Two-sided bounds for a Dirac particle in the soft-core Coulomb potential

In the continuum in three dimensions (ħ = c = 1, unit mass), the radial Dirac equations are G′ + κG/r = (1 + E − V)F and F′ − κF/r = (1 − E + V)G, with V = −0.8/√(r² + 1). Bound the lowest level above −1 for κ = −3 (3d5/2), κ = 2 (3d3/2) and κ = −4 (4f7/2). Errors are relative to the binding energy 1 − E.

Bounds are rounded outwards (lower ones down, upper ones up). Errors come from the printed numbers.

Eliminating F shows that Q = ∫[(G′ + κG/r)²/(1 + E − V) + (1 − E + V)G²] dr vanishes on an eigenfunction. Its denominator is positive for E > −1, as V ≤ 0. Completing the square with any guess y(r) for −F/G gives Q ≥ ∫(1 + y²)(L − E)G² dr, where L = V + (1 − y² + y′ − 2κy/r)/(1 + y²). So E ≥ inf L. Since Q falls as E rises, any G with Q < 0 at a trial energy under 1 puts a level below it (Talman's minimax). Averages are taken in G². From a simple start, and with coefficients from convex optimization, each step adds the term that does best and can be rounded and proved in interval arithmetic, with near ties going to the shorter formula. A few of the others, picked by rank, are compared with it, using unrounded and uncertified optima. The tables give L at a few radii, the lower bound's error, and the time to round and prove it. Errors are measured from the middle of a validated node count's interval.

Take κ = −3 (3d5/2). As V ≥ −0.8/r, E ≥ √(1 − (0.8/3)²) ≥ 0.96378 (1.5%).
1. With y = 0.134, L = V + (0.982044 + 0.804/r)/1.017956 ≥ 0.96409, tightest at r ≈ 11.
2. Adding r/√(25 + r²) removes 87% of the error. That gain would be 86% as large with e^(−0.2r) and 35% with r/(25 + r²). With y = 0.1195 + 0.01497r/√(25 + r²), y′ + 6y/r = 0.717/r + 0.01497(175 + 6r²)/(25 + r²)^(3/2) and L ≥ 0.964294, tightest at r ≈ 6.5 and 16.
3. Adding r/√(4 + r²) removes 52% of the error. That gain would be 43% as large with e^(−0.2r) and under 1% with e^(−2r). With y = 0.08 + 0.006r/√(25 + r²) + 0.04829r/√(4 + r²), y′ + 6y/r = 0.48/r + 0.006(175 + 6r²)/(25 + r²)^(3/2) + 0.09658(14 + 3r²)/(4 + r²)^(3/2) and L ≥ 0.96431, tightest at r ≈ 13.
4. Adding r/(25 + r²) removes 89% of the error. That gain would be 94% as large with e^(−0.1r) and 71% with 1/(10 + r). With y = 0.065 − 0.00048r/√(25 + r²) + 0.070198r/√(4 + r²) − 0.00907r/(25 + r²), y′ + 6y/r = 0.39/r − 0.00048(175 + 6r²)/(25 + r²)^(3/2) + 0.140396(14 + 3r²)/(4 + r²)^(3/2) − 0.04535(35 + r²)/(25 + r²)² and L ≥ 0.9643231, tightest at r ≈ 8.1 and 17.
A node count gives 0.964324673 < E < 0.964324675.
step | L(4) | L(8) | L(12) | L(18) | L(30) | error | time
1 | 0.96815 | 0.96422 | 0.96410 | 0.96422 | 0.96440 | 0.66% | 20 ms
2 | 0.964832 | 0.964303 | 0.964299 | 0.964296 | 0.964323 | 0.086% | 0.1 s
3 | 0.964333 | 0.964327 | 0.964310 | 0.964324 | 0.964376 | 0.041% | 0.2 s
4 | 0.9643256 | 0.9643233 | 0.9643235 | 0.9643232 | 0.9643255 | 0.0044% | 0.4 s
G = r³ e^(−0.27r) has ⟨V⟩ ≈ −0.071491119 and ⟨0.27²/(1.9643258 − V)⟩ ≈ 0.035816875, whose sum is below −0.0356742, so E ≤ 0.9643258 (0.0032%). G = r^2.96 e^(−0.267r) has ⟨V⟩ ≈ −0.0716454975 and ⟨(0.04/r + 0.267)²/(1.9643252 − V)⟩ ≈ 0.0359706096, whose sum is below −0.0356748, so E ≤ 0.9643252 (0.0015%). The Schrödinger equation gives about 0.964918, rest mass included, which these bounds exclude even without the node count.

Take κ = 2 (3d3/2).
1. With y = −1.8/r + 0.09, y′ − 4y/r = 9/r² − 0.36/r and L ≥ 0.9578, tightest at r ≈ 9.7.
2. Adding r/(0.5 + r) removes 99% of the error. That gain would be 97% as large with r/(4 + r²). With y = −0.37/r − 4.166 + 4.3027r/(0.5 + r), y′ − 4y/r = 1.85/r² + 16.664/r − 8.6054(3 + 8r)/(1 + 2r)² and L ≥ 0.963075, tightest at r ≈ 13.
3. Adding r/√(4 + r²) removes 87% of the error. That gain would be 84% as large with r/(25 + r²). With y = −1.1875/r − 2.3366 + 2.676r/(0.5 + r) − 0.202565r/√(4 + r²), y′ − 4y/r = 5.9375/r² + 9.3464/r − 5.352(3 + 8r)/(1 + 2r)² + 0.81026(3 + r²)/(4 + r²)^(3/2) and L ≥ 0.9631083, tightest at r ≈ 5.6 and 14.
A node count gives 0.963113382 < E < 0.963113383.
step | L(4) | L(7.5) | L(12) | L(17) | L(30) | error | time
1 | 0.9948 | 0.9598 | 0.9588 | 0.9625 | 0.9696 | 14% | 0.1 s
2 | 0.963129 | 0.963098 | 0.963077 | 0.963081 | 0.963129 | 0.10% | 0.2 s
3 | 0.9631457 | 0.9631122 | 0.9631089 | 0.9631103 | 0.9631325 | 0.014% | 0.5 s
G = r³ e^(−0.28r) has ⟨V⟩ ≈ −0.07410031 and ⟨(5/r − 0.28)²/(1.963141 − V)⟩ ≈ 0.03724084, whose sum is below −0.036859, so E ≤ 0.963141 (0.075%). G = r^2.84 e^(−0.269r) has ⟨V⟩ ≈ −0.0751618493 and ⟨(4.84/r − 0.269)²/(1.9631137 − V)⟩ ≈ 0.0382755205, whose sum is below −0.0368863, so E ≤ 0.9631137 (0.00086%).

Take κ = −4 (4f7/2). As V ≥ −0.8/r, E ≥ √(1 − (0.8/4)²) ≥ 0.979795 (0.40%).
1. With y = 0.1006, L = V + (0.98987964 + 0.8048/r)/1.01012036 ≥ 0.979848, tightest at r ≈ 19.
2. Adding r/√(25 + r²) removes 94% of the error. That gain would be 81% as large with r e^(−0.2r). With y = 0.0918 + 0.008922r/√(25 + r²), y′ + 8y/r = 0.7344/r + 0.008922(225 + 8r²)/(25 + r²)^(3/2) and L ≥ 0.9798745, tightest at r ≈ 23.
A node count gives 0.979876291 < E < 0.979876292.
step | L(9) | L(15) | L(21) | L(30) | L(40) | error | time
1 | 0.980143 | 0.979863 | 0.979850 | 0.979868 | 0.979887 | 0.14% | 20 ms
2 | 0.9798751 | 0.9798770 | 0.9798747 | 0.9798759 | 0.9798795 | 0.0089% | 0.1 s
G = r⁴ e^(−0.2r) has ⟨V⟩ ≈ −0.039924258 and ⟨0.2²/(1.9798808 − V)⟩ ≈ 0.019804970, whose sum is below −0.0201192, so E ≤ 0.9798808 (0.022%). G = r^3.95 e^(−0.2r) has ⟨V⟩ ≈ −0.0404272187 and ⟨(0.05/r + 0.2)²/(1.9798764 − V)⟩ ≈ 0.0203035759, whose sum is below −0.0201236, so E ≤ 0.9798764 (0.00054%).

Without the node counts, the best bounds above put E(2) − E(−3) between −0.0012169 and −0.0012094, which fixes the sign of this spin–orbit splitting, and E(−4) − E(2) between 0.0167608 and 0.0167681.